The terms of spin 1 of h⁴ with Coulomb repulsion on a sphere: a test of Hund's first rule by pair counting

Four electrons occupy the 22 states of one l = 5 shell, without spin–orbit coupling. With n_λ the number of pairs of orbital angular momentum λ,
H = 100 n₀ + 24 n₁ + 26 n₂ + n₃ + 4 n₄ − 11 n₅ − 5 n₆ − 16 n₇ − 5 n₈ − 14 n₉ + 21 n₁₀,
scaled and rounded from Coulomb repulsion on a sphere's surface, less its monopole part. Bound E, the lowest of the 95 terms of spin 1, and compare it with the term that Hund's rules pick.

Bounds are rounded outwards (lower ones down, upper ones up), and the distance to Hund's term up. Gaps and percentages come from the printed numbers.

Hund's term ⁵T occurs once and contains the determinant with m = 5, 4, 3, 2 up. That has n₅ = 7/13, n₇ ≈ 1.70 and n₉ = 64/17, so, from the unrounded numbers, E(⁵T) ≈ −85.78. Likewise m = 5, 4, 3 up and m = 5 down is a ³W state with n₇ = 12/17, n₈ = 5/19, n₉ = 56/17 and n₁₀ = 33/19, so E ≤ −22.2.

Minimizing ⟨H⟩ over mean n_λ ≥ 0, under conditions that every state obeys, bounds E from below. Of the 6 pairs, spin 1 makes Y = n₁ + n₃ + n₅ + n₇ + n₉ = S(S + 1)/2 + 3·4·2/8 = 4 triplets. So E ≥ −74.0, at n₆ = 2 and n₇ = 4. The squares of the charge and spin multipoles of rank k ≤ 10 can't be negative: G_k = 4 + 2 Σ R_k n_λ ≥ 0 and G′_k = 12 + 2 (Σ_(λ odd) − 3 Σ_(λ even)) R_k n_λ ≥ 0, with the 6j symbol R_k = 11(−1)^λ{5 5 λ; 5 5 k}. With v particles unpaired (the seniority), the quasi-spin Casimir gives n₀ = (4 − v)(20 − v)/44. The levels divide into 5 with v = 2 and 90 with v = 4, so n₀ ≤ 9/11.

Each step imposes the violated condition that raises the bound most. Bounds come from the unrounded minima.
1. G₂ = 4 + (390 n₀ + 351 n₁ + 277 n₂ + 176 n₃ + 60 n₄ − 55 n₅ − 149 n₆ − 198 n₇ − 174 n₈ − 45 n₉ + 225 n₁₀)/195 is −62/39 there. Imposing G₂ ≥ 0 gives E ≥ −70.0, at n₆ = 2, n₇ ≈ 1.97 and n₉ ≈ 2.03.
Now all 21 hold. The linear program's multipliers give a certificate, in which no term after the first is negative in this sector. Using Σ n_λ = 6,
H = −10702/153 + (14987/153) n₀ + (558/17) n₁ + (1297/51) n₂ + (109/9) n₃ + (959/153) n₄ + (479/153) n₅ + (50/153) n₈ + (190/9) n₁₀ + (130/51) G₂ − (1585/153) (Y − 4) ≥ −10702/153.

The best S = 1 vector in 119 determinants, with n_λ ≈ 0, 0, 0, 0.0004, 0.30, 0.21, 0.77, 0.90, 0.92, 2.88, 0.01, gives E ≤ −64.2. Its excess of 5.8 over −70.0 comes from the certificate's terms (multiplier times value in the unrounded state), led by (130/51)·1.05 for G₂ (46%), (959/153)·0.300 for n₄ (32%), (479/153)·0.213 for n₅ (11%), (50/153)·0.920 for n₈ (5%) and (190/9)·0.00731 for n₁₀ (3%). The other 3% is rounding and smaller terms. The linear program (5 ms) leaves a gap of 27% of 21.6, that vector's distance to ⁵T. For O cubic in the fermion operators, O†O + OO† ≥ 0 has no three-body part. These T1 and T2 conditions (0.2 s) raise the bound to −68.6 (gap 20%).
So 17.1 ≤ E − E(⁵T) ≤ 21.6, with the lower bound from the run with T1 and T2, whose own certificate isn't printed. The terms of spin 1 obey Hund's first rule, as the sum rules already show.

Lower and upper bounds on the lowest term of each spin, measured from ⁵T:
S | how many | linear program | + T1, T2 | at most
2 | 24 | −4.9 | −3.0 | 0.0
1 | 95 | 15.7 | 17.1 | 21.6
0 | 76 | 26.1 | 27.8 | 33.1
The ground state has S = 2, and a change of spin costs at least 17.1.